How low can the lattice energy of rigid-ion Ca₂Nb₂S₇ be, over all crystal structures?

Ions are modelled as classical hard spheres with central point charges: Ca²⁺ of radius 1 Å, Nb⁵⁺ of radius 0.65 Å and S²⁻ of radius 1.85 Å. Two ions that don't overlap have the energy Z_i Z_j/r, with r in Å, so the unit is e²/(4πε₀ Å), about 14.4 eV. The radii only define a model, which needn't reproduce a real compound. Bound E₀, the infimum of the Ewald energy per formula unit over all periodic arrangements with the composition Ca₂Nb₂S₇, at any density and with any cell.

Bounds are rounded outwards (lower ones down, upper ones up). Gaps come from the printed bounds.

Onsager spreads each charge over its ion's surface. By Newton's theorem no pair energy changes, and the total with the self-energies Z²/(2R) is a nonnegative field energy. So E₀ ≥ −(8/1 + 50/0.65 + 28/1.85)/2 ≈ −(8 + 76.9231 + 15.1351)/2 ≥ −50.1. Shells of like sign may overlap, since that only lowers their repulsion. So the cations' shells can grow by δ if the anions' shrink by δ. The best δ solves 8/(1 + δ)² + 50/(0.65 + δ)² = 28/(1.85 − δ)², and δ = 0.81 gives E₀ ≥ −(8/1.81 + 50/1.46 + 28/1.04)/2 ≈ −(4.4199 + 34.2466 + 26.9231)/2 ≥ −32.80.

The contact distances are Ca–Ca 2, Ca–Nb 1.65, Ca–S 2.85, Nb–Nb 1.3, Nb–S 2.5, S–S 3.7, and the radius ratios are 0.54 and 0.35. Each structure type (or its antitype) below has its free parameters tuned within a range and is shrunk until ions touch. Only the nearest shells are listed.
type | S around Ca | S around Nb | touching, to 0.5% | volume (Å³) | E, at most
pyrochlore | 2 at 3.02, 6 at 3.59 | 6 at 2.62, 6 at 5.02 | S–S | 341 | −24.98
The first is Fd-3m (origin choice 1) with a = 13.97, Ca at (5/8, 5/8, 5/8), Nb at (1/8, 1/8, 1/8), S at (0.188, 0, 0) and (1/2, 1/2, 1/2).
The pyrochlore type lies 7.82 above the better smearing bound. No shells overlap in it, so all of that is field energy.

More generally, replace each pair energy by a smooth h_ij(r) that is no larger beyond contact. If the matrix of Fourier transforms ĥ_ij(k) is positive semidefinite, the sum of h over all pairs and self-pairs is a sum of squares over k, so E₀ ≥ −[2h_CaCa(0) + 2h_NbNb(0) + 7h_SS(0)]/2. A semidefinite program takes h_ij as a Gaussian-smoothed pair energy plus a polynomial in r² times a Gaussian, and interval arithmetic verifies it. Its dual is the relaxed optimum, a set of neighbour shells (uncertified, and counted only above 0.02 neighbours) that no crystal need have. Gaps are relative to the best lattice energy found.
method | S touching Ca | S touching Nb | h_CaCa(0), h_NbNb(0), h_SS(0) | lower bound | gap | seconds (per Gaussian width)
ionic radii | – | – | 4.000, 38.462, 2.162 | −50.1 | 101% | –
shifted radii | – | – | 2.210, 17.123, 3.846 | −32.80 | 31% | –
degree 3 | 2.9 | 8.01 | 1.708, 12.538, 3.908 | −27.93 | 12% | 1.8
degree 7 | 2.73 | 7.18 | 1.679, 12.316, 3.745 | −27.11 | 8.5% | 3.2
degree 15 | 2.74 | 7.08 | 1.687, 12.377, 3.703 | −27.03 | 8.2% | 4.6
degree 23 | 2.74 | 7.07 | 1.687, 12.377, 3.702 | −27.03 | 8.2% | 7.3
So −27.03 ≤ E₀ ≤ −24.98.

nearest shells | relaxed optimum | pyrochlore type
Ca around Ca | 4.01 at 5.23, 2.64 at 6.35 | 6 at 4.94, 12 at 8.55
Nb around Ca | 2.47 at 4.89, 2.87 at 7.75 | 6 at 4.94, 6 at 6.98
S around Ca | 2.74 at 2.85, 8.07 at 5.30 | 2 at 3.02, 6 at 3.59
Nb around Nb | 9.52 at 4.56, 3.82 at 5.57 | 6 at 4.94, 12 at 8.55
S around Nb | 7.07 at 2.50, 24.4 at 4.95 | 6 at 2.62, 6 at 5.02
S around S | 12.5 at 3.70, 11.6 at 5.57 | 6.86 at 3.70–3.71, 1.71 at 4.36
Without the hard cores between like charges, the bound falls to −29.37, and the optimum has S–S pairs at 2.77.